Lower bounds from spin-reflection positivity for an acyclic C₁₂H₁₄ non-Kekulé diradical in the Pariser–Parr–Pople model

The molecule is C₁₂H₁₄, with the SMILES [CH2]C=CC(=CC=CC=C)C([CH2])=C. Its 12 carbons, numbered in that order, have one π orbital each, and the 11 bonds are 1–2–…–9, 10–11, 4–10 and 10–12. The Hamiltonian is H = −t Σ hᵢⱼ + U Σ nᵢ↑nᵢ↓ + Σ Vᵢⱼ(nᵢ − 1)(nⱼ − 1), where hᵢⱼ = Σσ (c†ᵢσ cⱼσ + h.c.) hops along a bond. Here t = 2.4 eV and U = 8 eV. The geometry is idealized as flat, with bonds of 1.4 Å and 120° angles; 1–2–3–4, 2–3–4–5, 10–4–5–6, 3–4–10–11, 4–5–6–7, 5–6–7–8 and 6–7–8–9 are trans. The last sum has each pair of atoms once. At r Å apart, Vᵢⱼ is the screened form U/(2√(1 + 0.6117r²)) rounded to 0.01 eV, which at the shortest distances gives 2.70 eV at 1.40 Å, 1.87 eV at 2.42 Å and 1.66 eV at 2.80 Å.

E(M) is the lowest energy of this finite lattice model with 12 π electrons and Sᶻ = M, that is, with total spin at least M. We certify these energies and the spin gap.

Bounds are rounded outwards (lower ones down, upper ones up), unless marked ≈. Differences and percentages come from the printed numbers, and errors marked < are rounded up.

Atoms 1, 3, 5, 7, 9 and 10 form one sublattice, against six in the other, and we start from half the difference, M = 0. Exchange particles and holes for the down spins, with a sign on one sublattice. A state becomes a 924×924 matrix W, indexed by the occupations a of six up electrons and b of six down holes. H acts as L(W) = TW + WT + D∘W, where T is the spinless hopping, ∘ multiplies entries, and D(a, b) = ½Σᵢⱼ Vᵢⱼ(aᵢ − bᵢ)(aⱼ − bⱼ) with Vᵢᵢ = 8 eV. Moving one electron from atom 1 to 2 costs D = 8 − 2.7 = 5.3 eV. The matrix V has no eigenvalue below 4.63 eV, so the cross term −a·Vb is minus a Gram matrix.

Replacing a Hermitian W by |W| can't raise that term and changes no other, so some lowest state has W₀ ⪰ 0 (Lieb). If W ≻ 0 and L(W) ⪰ eW, then E(0) tr(W₀W) = tr(W₀L(W)) ≥ e tr(W₀W). This matrix form of Barta's bound needs only 924×924 factorizations for 853,776 amplitudes. The Hückel levels are ±5.149, ±4.066, ±3.394, ±2.646, ±1.339 and 0 (twice) eV. W = 1 has L(W) = 2T, so the lowest six give e ≈ 2×(−16.594) = −33.188 eV. The best determinant found gives −18.90260 eV and a converged Lanczos vector −20.80693 eV. Errors below are measured from the latter, as shares of the correlation energy between the two, 1.90433 eV.

The matrix exp(−βT) is a projected spin-density-wave state, and multiplying its entries by exp(−gD), a Jastrow factor, keeps it positive (β and g are in 1/eV). With tr W² = 1 and δ = 10⁻⁷ added to the diagonal, the largest e and the Rayleigh quotient bracket E(0) (a dash is below −100):

β | g = 0 | g = 0.02 | g = 0.05 | g = 0.07 | g = 0.1
0.2 | [−23.4, −17.0] | [−23.9, −16.3] | [−24.7, −15.1] | [−25.3, −14.2] | [−26.1, −12.8]
0.4 | [–, −19.4] | [−57, −19.7] | [−22.4, −19.6] | [−22.4, −19.3] | [−23.2, −18.4]
0.5 | [–, −19.2] | [−87, −19.87] | [−27.4, −20.22] | [−21.9, −20.11] | [−22.5, −19.5]
1 | [–, −18.2] | [–, −19.1] | [−55, −20.18] | [−40, −20.50] | [−30.2, −20.48]
2 | [–, −17.6] | [–, −18.7] | [−89, −19.81] | [−70, −20.21] | [−54, −20.34]
5 | [–, −17.4] | [–, −18.5] | [–, −19.6] | [−94, −20.11] | [−73, −20.26]

The best lower bound here, at β = 0.5 and g = 0.07, errs by 57%, and the best upper bound, at β = 1 and g = 0.07, by 16%. The latter state's own lower bound is worse than that of W = 1. Lanczos vectors grown from W = 1 needn't be positive, so δ is tuned for their lower bounds.

steps | least eigenvalue of W | δ | E(0) ≥ | error | E(0) ≤ | error
4 | −0.03 | 0.1 | −26.56 | 302% | −17.004 | 200%
8 | −0.007 | 0.03 | −23.03 | 117% | −20.428 | 20%
12 | −0.002 | 0.03 | −25.49 | 246% | −20.750 | 3.0%
16 | −7×10⁻⁴ | 0.01 | −23.86 | 160% | −20.8013 | 0.30%
24 | −4×10⁻⁵ | 3×10⁻⁴ | −21.14 | 17% | −20.80689 | 0.0021%
32 | −5×10⁻⁶ | 3×10⁻⁵ | −20.859 | 2.7% | −20.80693 | <0.0006%

After 95 Lanczos steps, W's eigenvalues begin 0.604, 0.599, 0.187, 0.187 and 0.149, and eight of the 924 are below 10⁻⁷. With δ = 10⁻⁹ it proves −20.80694 ≤ E(0) ≤ −20.80693 eV, in 15 s. Other sectors go the same way.

M | size of W | free electrons | E(M) ≥ | E(M) ≤ | E(M) − E(M − 1)
0 | 924 | −33.188 | −20.8070 | −20.8069 | –
1 | 792 | −33.188 | −20.7164 | −20.7162 | [0.0905, 0.0908]
2 | 495 | −30.510 | −19.0525 | −19.0524 | [1.6637, 1.6640]
3 | 220 | −25.218 | −15.6317 | −15.6316 | [3.4207, 3.4209]
4 | 66 | −18.430 | −11.4014 | −11.4013 | [4.2302, 4.2304]
5 | 12 | −10.298 | −6.4294 | −6.4293 | [4.9719, 4.9721]
6 | 1 | 0.000 | 0.0000 | 0.0000 | [6.4293, 6.4294]

So the ground state is a singlet, and the lowest state of higher spin is 0.0905 to 0.0908 eV above it, against 0.000 eV for free electrons.